BC¹⁰⁺ at a bond length of 0.3: a short moment bootstrap, with its complete proof

An electron moves around two fixed nuclei on the z axis: A, of charge 6, at z = −0.15, and B, of charge 5, at z = 0.15. Its distances are a from A and b from B. E is the ground-state energy. In atomic units, without the constant Coulomb energy between A and B,
  H = −∇²/2 + V, with V = −6/a − 5/b.
A large variational calculation gives a computed E, which guides the searches but is not used in the proofs. The task is to bound E from both sides without a basis set, by a proof that can be checked by hand.

Use the prolate spheroidal coordinates λ = 10(a + b)/3 and μ = 10(a − b)/3, and let p = λ² − μ², so that λ ≥ 1, −1 ≤ μ ≤ 1 and V = 20μ/(3p) − 220λ/(3p). The lowest state is unique and has no nodes, so it is a function of λ and μ. With Δ = ∇²,
  |∇λ|² = 400(λ² − 1)/(9p), |∇μ|² = 400(1 − μ²)/(9p), ∇λ·∇μ = 0, Δλ = 800λ/(9p), Δμ = −800μ/(9p).

Let ψ be the lowest state, ⟨X⟩ the mean of X with weight |ψ|², and g = ∇ ln ψ. For any function f, ⟨f(H − E)⟩ = 0, which after integrating by parts reads
  ⟨f|g|²/2 + f(V − E) − Δf/4⟩ = 0.
For any vector field Y, integrating by parts gives
  ⟨Y·g + div Y/2⟩ = 0,
where div(h∇v) = ∇h·∇v + hΔv. Here Y and ∇f must stay bounded near the charges, have no jumps, and grow at most like a power, so that no boundary term is left. The bootstrap keeps a few of these identities, forgets that they come from a wave function, and allows any probability distribution of the configuration and of g that satisfies them. The bound is the lowest energy of any allowed distribution. An identity that this distribution already satisfies can't improve it alone. One that it violates may not either, if other distributions tie with it. To prove a bound, add the identities with multipliers, so that f and Y become sums. Completing the square in g gives
  ⟨f(V − E) − Δf/4 + div Y/2 − |Y|²/(2f)⟩ ≤ 0, provided that f ≥ 0.
So if the function in these brackets is nowhere negative with E₀ in place of E, then (E − E₀)⟨f⟩ ≥ 0, and E ≥ E₀. “Proved” means that this was verified rigorously for all configurations by Bernstein subdivision. Proved bounds are rounded outwards, the window comes from the printed bounds, and its percentage is rounded up. Limits are for ε → 0⁺, and a vanishing probability can still add to a mean that is large there. The distributions are rounded, so they meet even the kept identities only to within about 3% of their terms.

Each round scans a list of 18 simple identities for single additions, taking each f with its matching Y. It also looks for groups, by adding all the identities up to some degree and, if they gain, dropping the least useful in turn. It sets aside additions that gain too little, are numerically doubtful, or would bring more than 6 new identities or 11 in all. Of the rest it keeps the one with the largest estimate of ln(old gap/new gap)/(n + 1), even if another has a better bound. Here n is the number of identities added, and the gap is to the computed E. Any other additions shown are picked afterwards, and only if their bounds are worse and don't nearly tie. The tests on the distributions also come afterwards, and play no part in the choice.

Start with (1) and (2):
  (1) f = 1: ⟨|g|²⟩/2 + 20⟨μ/p⟩/3 − 220⟨λ/p⟩/3 − E = 0.
  (2) Y = ∇λ: ⟨∇λ·g⟩ + 400⟨λ/p⟩/9 = 0.
With f = 1 and Y = 1.8∇λ, E ≥ −72 is proved.
The allowed distribution with the lowest energy is about this one (computed), which no wave function has:
  probability 1 at λ = 1/ε + 1, μ = 0 (far away, in the midplane), with g = −1.8∇λ
  probability 3.6ε at λ = 1, μ = ε − 1 (at A), with g = −1.8∇λ

Round 1. Some of the candidate identities, tested on this distribution with E = −72:
  (3) Y = μ∇μ: ⟨μ∇μ·g⟩ + 200⟨1/p⟩/9 − 200⟨μ²/p⟩/3 = 0.
    Here the left side is 0 + 40 − 120 ≈ −80.
  (4) Y = ∇μ: ⟨∇μ·g⟩ − 400⟨μ/p⟩/9 = 0.
    Here the left side is 0 + 80.0 ≈ 80.0.
  (5) f = λ: ⟨λ|g|²⟩/2 − 200⟨λ/p⟩/9 − 220⟨λ²/p⟩/3 + 20⟨λμ/p⟩/3 − E⟨λ⟩ = 0.
    Here the left side tends to +∞.
  (6) Y = λ∇λ: ⟨λ∇λ·g⟩ + 200⟨λ²/p⟩/3 − 200⟨1/p⟩/9 = 0.
    Here the left side tends to −∞.
Adding identities to those kept so far would give (computed):
  (3): E ≥ −40
  (4): E ≥ −60
  (5) and (6): E ≥ −69
Keep (3). With f = 1 and Y = 1.23∇λ − 0.7μ∇μ, E ≥ −39.9 is proved.
The allowed distribution with the lowest energy is about this one (computed), which no wave function has:
  probability 1 at λ = 1.49, μ = −0.67 (0.12 from A), with g = −1.23∇λ − 0.469∇μ

Round 2. Some of the candidate identities, tested on this distribution with E = −39.9:
  (7) f = μ: ⟨μ|g|²⟩/2 + 200⟨μ/p⟩/9 − 220⟨λμ/p⟩/3 + 20⟨μ²/p⟩/3 − E⟨μ⟩ = 0.
    Here the left side is −16.5 − 8.4 + 41.3 + 1.7 − 26.7 ≈ −8.6.
  (8) Y = μ∇λ: ⟨μ∇λ·g⟩ + 400⟨λμ/p⟩/9 = 0.
    Here the left side is 25.2 − 25.1 ≈ 0.1.
  (9) f = μ²: ⟨μ²|g|²⟩/2 − 200⟨1/p⟩/9 + 200⟨μ²/p⟩/3 − 220⟨λμ²/p⟩/3 + 20⟨μ³/p⟩/3 − E⟨μ²⟩ = 0.
    Here the left side is 11.1 − 12.5 + 16.9 − 27.7 − 1.1 + 17.9 ≈ 4.6.
  (10) Y = μ²∇λ: ⟨μ²∇λ·g⟩ + 400⟨λμ²/p⟩/9 = 0.
    Here the left side is −16.9 + 16.8 ≈ −0.1.
  (11) f = λμ: ⟨λμ|g|²⟩/2 + 20⟨λμ²/p⟩/3 − 220⟨λ²μ/p⟩/3 − E⟨λμ⟩ = 0.
    Here the left side is −24.6 + 2.5 + 61.6 − 39.8 ≈ −0.3.
  (12) Y = λμ∇λ: ⟨λμ∇λ·g⟩ + 200⟨λ²μ/p⟩/3 − 200⟨μ/p⟩/9 = 0.
    Here the left side is 37.6 − 56.0 + 8.4 ≈ −10.0.
  (4) as above.
    Here the left side is −6.5 + 16.8 ≈ 10.3.
Adding identities to those kept so far would give (computed):
  (7) and (8): E ≥ −38.3
  (9) and (10): E ≥ −39.2
  (11) and (12): no gain (meaning under about 1% of what is left to gain)
  (4): E ≥ −38.0
Keep (4). The optimum is near f = 1 and Y = 1.18∇λ + (0.2 − 0.559μ)∇μ.
The search goes on, and adds identities in two more rounds. A short proof is then sought for each round in turn, from the last back, and this is the latest round that gives one. The best bound proved along the way, by Bernstein subdivision, is E ≥ −36.707, with f = 1 + 0.011λ² + 0.1014μ² and Y = (1.0672 + 0.098λ + 0.11μ²)∇λ + (0.203 − 0.487μ − 0.04μ²)∇μ.

No short proof is found for E₀ = −38.1, so settle for E₀ = −38.5. Try larger and larger scales for the multipliers, rounding them to whole numbers one at a time and optimizing the rest again. The shortest proof found has f = 11 and Y = 13∇λ + (2 − 6μ)∇μ. Then
  Δf = 0
  div Y = −800(3 − 13λ + 2μ − 9μ²)/(9p)
  |Y|² = 67600(λ² − 1)/(9p) + 400(1 − μ²)(2 − 6μ)²/(9p)
  U = f(V − E₀) − Δf/4 + div Y/2 = (7623p − 40(60 + 103λ + 7μ − 180μ²))/(18p)
No term of f is negative, so it remains to show that 2fU ≥ |Y|². Multiply by D = 9(λ² − μ²), which is positive:
  2DU = −2400 − 4120λ − 280μ + 7623λ² − 423μ²
  D|Y|² = −66000 − 9600μ + 67600λ² + 12800μ² + 9600μ³ − 14400μ⁴
  N = D(2fU − |Y|²) = 39600 − 45320λ + 6520μ + 16253λ² − 17453μ² − 9600μ³ + 14400μ⁴
N/(Df²) is lowest near λ = 1.5, μ = −0.65, so try simple squares, including some that are small there, along with factors that can't be negative in any configuration, and choose among them by linear programming:
  N = 3800(3 − 2λ)² + 1600(1 − μ)²(2 + 3μ)² + 10(2 + 3μ)² + 1040(λ² − 1) + 280λ + 13λ² + 57μ²
In the final forms, every term is a product of squares and of factors that are nonnegative in the allowed ranges, so N ≥ 0 everywhere, and E ≥ −38.5.

For an upper bound, try ψ = P exp(−S), with S = αλ and P a polynomial. With the parameters optimized (computed), a constant polynomial gives −35.81.
For one more term in it, 10 candidates are tried. The best, and a few of those that do clearly worse, would give:
  μ: −36.03
  μ³: −35.91
  μ²: −36.30
  μ⁴: −36.19
Keep μ².
The other nine are tried for the next term, and are listed in the same way:
  μ⁴: −36.30
  μ³: −36.43
  λμ: −36.48
  μ: −36.56
  λ²: −36.30
Keep μ.

Take S = 7λ/6 and P = 9 + 3μ² − 2μ. By the variational principle E ≤ ⟨WP² + |∇P|²/2⟩/⟨P²⟩, where ⟨X⟩ is now the mean of X with weight exp(−2S). Here
  W = V + ΔS/2 − |∇S|²/2 = 10(245 − 174λ + 54μ − 245λ²)/(81p)
  P² = 81 − 36μ + 58μ² − 12μ³ + 9μ⁴
  |∇P|²/2 = 800(1 − 6μ + 8μ² + 6μ³ − 9μ⁴)/(9p)
The volume element is proportional to λ² − μ², with μ from −1 to 1 and λ from 1 to ∞. Every integrand is then a polynomial times exp(−kλ), and the integrals Aₙ of λⁿ exp(−kλ) obey Aₙ = A₀ + nAₙ₋₁/k.
With the exact means, ⟨P²⟩ ≈ 99.045 and ⟨WP² + |∇P|²/2⟩ ≈ −3620.6, which proves E ≤ −36.55.

Together, −38.5 ≤ E ≤ −36.55, a window of 1.95. The continuum starts at 0, so the state is bound, and the window is at most 5.4% of its binding energy.